Weighted cluster bounds for the Hubbard model with correlated hopping on a chain with four-rings, 7-rings and five sites per cell at n = 1

Spin-½ electrons move on an infinite one-dimensional lattice with sites A, B, C, D and E in each cell. Each cell's bonds, with the far end's cell offset in brackets, are of three types:
  α: A–C, B–D, A–B(1), C–D(1)
  β: A–E, D–E
  γ: D–A(1)
Coordination numbers are 4 for A and D, and 2 for B, C and E.

  H = Σ_bonds [−t T_ij + κ(X_ij + X_ji)] + Σ_sites U d_i,

with T_ij = Σ_σ (c†_iσ c_jσ + h.c.), n_i = n_i↑ + n_i↓, d_i = n_i↑ n_i↓ and X_ij = Σ_σ (c†_iσ c_jσ + h.c.) n_i,−σ. Here t = 1, κ = 0.4 and U = 8. There is n = 1 electron per site, and e is the ground-state energy per site. How well do clusters of 2 to 8 sites bound e from below?

Bounds are rounded outwards (lower ones down, upper ones up), and levels are rounded down unless marked “about”. Unless stated otherwise, gaps and percentages come from the printed numbers.

Single bonds. Sharing each site's terms equally among its bonds writes H − μ Σ n_i, with μ = 4, as a sum of two-site operators h.
  α, 4 per cell (1 = A, 2 = C): h = −T_12 + 0.4(X_12 + X_21) + 2 d_1 + 4 d_2 − n_1 − 2 n_2. With N = 0 to 4 electrons the lowest levels are 0, −1.5 − 0.5√5 ≥ −2.6181, −1.5 − 0.3√41 ≥ −3.4210, −1.5 − 0.1√29 ≥ −2.0386 and 0.
  β, 2 per cell (1 = A, 2 = E): the same h as α.
  γ, 1 per cell (1 = D, 2 = A): h = −T_12 + 0.4(X_12 + X_21) + 2(d_1 + d_2) − (n_1 + n_2). The levels are 0, −2, −1 − 0.2√61 ≥ −2.5621, −1.2 and 0.
A cell has ⟨Σ n_i⟩ = 5, so e ≥ [4 × (−3.421) + 2 × (−3.421) − 2.5621 + 4 × 5]/5 ≥ −0.6177.

Upper bounds come from trial states. Uncorrelated sites, filled at random so as to minimize just the on-site terms, have energy 0. A Hartree–Fock state (local spins up to 0.49, a net spin of 0.10 per site) gives e ≤ −0.1075. Matrix-product states of bond dimension 16, 40 and 100 give e ≤ −0.1399, −0.1442 and −0.1461. A gap is the distance from a lower bound to −0.1461, relative to the energy 0.1461 gained over the uncorrelated sites.

Anderson's clusters. Averaging a ground state over the lattice's symmetries keeps its energy and gives equivalent terms equal means. The equivalent sites are A ~ D and B ~ C. So if a cluster operator h has the same total coefficient, for each type of term, as one cell of H − μ Σ n_i, then 5e − 5μ = ⟨h⟩, which is at least the lowest level λ of h over all sectors of particle number and Sᶻ. Each bound has its own best μ, and a cluster's means refer to a mixture of the lowest states of h with the right density. Several clusters (I, II, …) may share h, and then their λ add. In equal sharing, each of them counts once for every symmetric copy that it has per cell. The table gives the lower bound on e when each total is shared equally, and when the shares are optimized. Sites are named by position, so B1 is site B of cell 1.
row | sites | shape | bonds | largest sector | equal weights | optimized | gap | seconds
(a) | A0 C0 E0; D0 E0 A1 | path; path | 1α 1β; 1β 1γ | 9 | −0.4373 | −0.4291 | 194% | 0.2
(b) | B0 D0 E0 A1 | star | 1α 1β 1γ | 36 | −0.3898 | −0.3089 | 111% | 0.1
(c) | A0 C0 D0 E0 A1 | path | 1α 2β 1γ | 100 | −0.4490 | −0.4209 | 188% | 0.3
(d) | C0 B1 D1 E1 A2 | star | 2α 1β 1γ | 100 | −0.2792 | −0.2047 | 40% | 0.2
(e) | A0 C0 B1 D1 E1 A2 | 4-ring, two dangling sites | 4α 1β 1γ | 400 | −0.2609 | −0.1787 | 22% | 0.7
(f) | A0 C0 D0 E0 A1 B1 D1 | 4-ring, three dangling sites | 4α 2β 1γ | 1225 | −0.2389 | −0.2249 | 54% | 2
(g) | A0 C0 A1 B1 D1 E1 A2 | 4-ring, three dangling sites | 4α 2β 1γ | 1225 | −0.2334 | −0.1623 | 11% | 3
(h) | A0 C0 D0 E0 A1 B1 D1 E1 | 4-ring, two 7-rings | 4α 4β 1γ | 4900 | −0.2214 | −0.2195 | 50% | 5
(i) | D0 A1 C1 E1 B2 D2 E2 A3 | 4-ring, four dangling sites | 4α 2β 2γ | 4900 | −0.2245 | −0.1711 | 17% | 5
With equal weights (c) loses to some smaller cluster. Optimized, (d) with 5 sites beats every equal-weight row. At equal size, optimized (i) beats (h) despite having fewer bonds.

Number the sites as listed, from 1. Row (a) has bonds α 12, β 13 in I and β 12, γ 13 in II. Its optimized weights, at μ = 4.49, round to
  h on I = −4 T_12 − 1.02 T_13 + 1.6 X_12 + 1.6 X_21 + 0.44 X_13 + 0.07 X_31 + 9.71 d_1 + 16 d_2 + 3.53 d_3 − 5.87 n_1 − 8.98 n_2 − 0.37 n_3.
  h on II = −0.98 T_12 − T_13 + 0.36 X_12 + 0.73 X_21 + 0.32 X_13 + 0.48 X_31 + 6.61 d_1 − 0.32 d_3 + 4.47 d_2 − 3.13 n_1 + 0.02 n_3 − 4.12 n_2.
With 0, 1, 2, … electrons the lowest levels are about 0.00, −11.75, −16.64, −16.909, −13.79, −8.41, −1.20 on I; 0.00, −4.78, −7.691, −7.686, −7.684, −7.19, −3.70 on II. The proved minima give e ≥ [−16.9088 − 7.6907 + 4.49 × 5]/5 = −0.4299. A separate certificate, not shown, has less rounded coefficients, and its own minima over all particle numbers give −0.4291.

Row (d) has bonds α 13 23, β 34, γ 35. Its optimized weights, at μ = 4.7, round to
  h = −4(T_13 + T_23)/2 − 2 T_34 − T_35 + 1.6(X_31 + X_32)/2 + 1.6(X_13 + X_23)/2 + 0.8 X_34 + 0.8 X_43 + 0.43 X_35 + 0.37 X_53 + 16.03 d_3 − 0.03 d_5 + 16(d_1 + d_2)/2 + 8 d_4 − 9.35 n_3 − 0.05 n_5 − 9.4(n_1 + n_2)/2 − 4.7 n_4.
The levels are about 0.00, −11.27, −17.04, −21.21, −24.522, −24.523, −24.529, −21.26, −18.00, −13.82, −7.00. The proved minimum gives e ≥ [−24.5291 + 4.7 × 5]/5 ≥ −0.2059. A separate certificate with less rounded coefficients gives −0.2047.

Row (e) has bonds α 12 13 24 34, β 45, γ 46. Its optimized weights, at μ = 4.88, round to
  h = −0.87(T_12 + T_13)/2 − 3.13(T_24 + T_34)/2 − 2 T_45 − T_46 + 0.27(X_12 + X_13)/2 + 1.33(X_42 + X_43)/2 + 0.43(X_21 + X_31)/2 + 1.17(X_24 + X_34)/2 + 0.8 X_45 + 0.8 X_54 + 0.47 X_46 + 0.33 X_64 + 0.11 d_1 + 15.93 d_4 − 0.04 d_6 + 16(d_2 + d_3)/2 + 8 d_5 − 0.1 n_1 − 9.62 n_4 − 0.04 n_6 − 9.76(n_2 + n_3)/2 − 4.88 n_5.
The levels are about 0.00, −11.14, −16.90, −21.39, −25.18, −25.291, −25.293, −25.298, −25.20, −22.12, −19.04, −15.22, −8.80. The proved minimum gives e ≥ [−25.2985 + 4.88 × 5]/5 = −0.1797. A separate certificate with less rounded coefficients gives −0.1787.

Row (i) has bonds α 23 25 36 56, β 24 67, γ 12 68. In its certificate, at μ = 4.715, h is the sum over rows of the coefficient times the average of the operators.
operators | equal share | mean at equal shares (uncertified) | optimized coefficient, rounded
d_i on A and D, total 16:
  d_1, d_8 | 1/2 | 0.01 | −0.026
  d_2, d_6 | 1/2 | 0.05 | 16.026
X_ij on γ bonds, total 0.8:
  X_12, X_86 | 1/2 | 0.13 | 0.352
  X_21, X_68 | 1/2 | 0.12 | 0.448
n_i on A and D, total −9.43:
  n_1, n_8 | 1/2 | 1.00 | −0.042
  n_2, n_6 | 1/2 | 0.99 | −9.388
The terms that leave no choice add −4(T_23 + T_25 + T_36 + T_56)/4 − 2(T_24 + T_67)/2 − (T_12 + T_68)/2 + 16(d_3 + d_5)/2 + 8(d_4 + d_7)/2 + 1.6(X_23 + X_25 + X_63 + X_65)/4 + 1.6(X_32 + X_36 + X_52 + X_56)/4 + 0.8(X_24 + X_67)/2 + 0.8(X_42 + X_76)/2 − 9.43(n_3 + n_5)/2 − 4.715(n_4 + n_7)/2.
The levels are about 0.00, −6.84, −12.69, −16.72, −20.30, −22.47, −24.429, −24.430, −24.430, −24.430, −24.426, −22.69, −20.93, −17.73, −14.54, −10.86, −7.15. The proved minimum gives e ≥ [−24.4305 + 4.715 × 5]/5 = −0.1711. Equal weights let ⟨d_2⟩ exceed ⟨d_1⟩ by 0.04, and the optimum brings both to about 0.03.

Reweighting (i) gains 0.0534, or 68% of its gap at equal weights. By the unrounded bounds of separate runs, reweighting only d_i gives 31% of that gain, only n_i gives under 1% and only X_ij gives under 1%. Reweighting all but d_i gives under 1%, all but n_i gives 57% and all but X_ij gives over 99%.

The gap 0.0250 of (i) splits among the terms of H by the difference of their uncertified means:
term | coefficient per site | mean in the bound | in the best trial state | part of the gap
T_ij on α bonds | −0.8 | 0.3285 | 0.3615 | −0.026
T_ij on β bonds | −0.4 | 0.5796 | 0.3297 | 0.100
T_ij on γ bonds | −0.2 | 0.3025 | 0.2505 | 0.010
d_i on A and D | 3.2 | 0.0306 | 0.0228 | −0.025
d_i on B and C | 3.2 | 0.0127 | 0.0137 | 0.003
d_i on E | 1.6 | 0.0150 | 0.0127 | −0.004
X_ij on α bonds with i on A and D | 0.32 | 0.1610 | 0.1785 | 0.006
X_ij on α bonds with i on B and C | 0.32 | 0.1661 | 0.1830 | 0.005
X_ij on β bonds with i on A and D | 0.16 | 0.2962 | 0.1625 | −0.021
X_ij on β bonds with i on E | 0.16 | 0.2841 | 0.1667 | −0.019
X_ij on γ bonds | 0.16 | 0.1492 | 0.1241 | −0.004

Result: −0.1623 ≤ e ≤ −0.1461, a gap of 11%. The lower bound comes from row (g), by a separate certificate that is not shown. The best mean-field energy found, −0.1075, is too high by 0.0386 to 0.0548.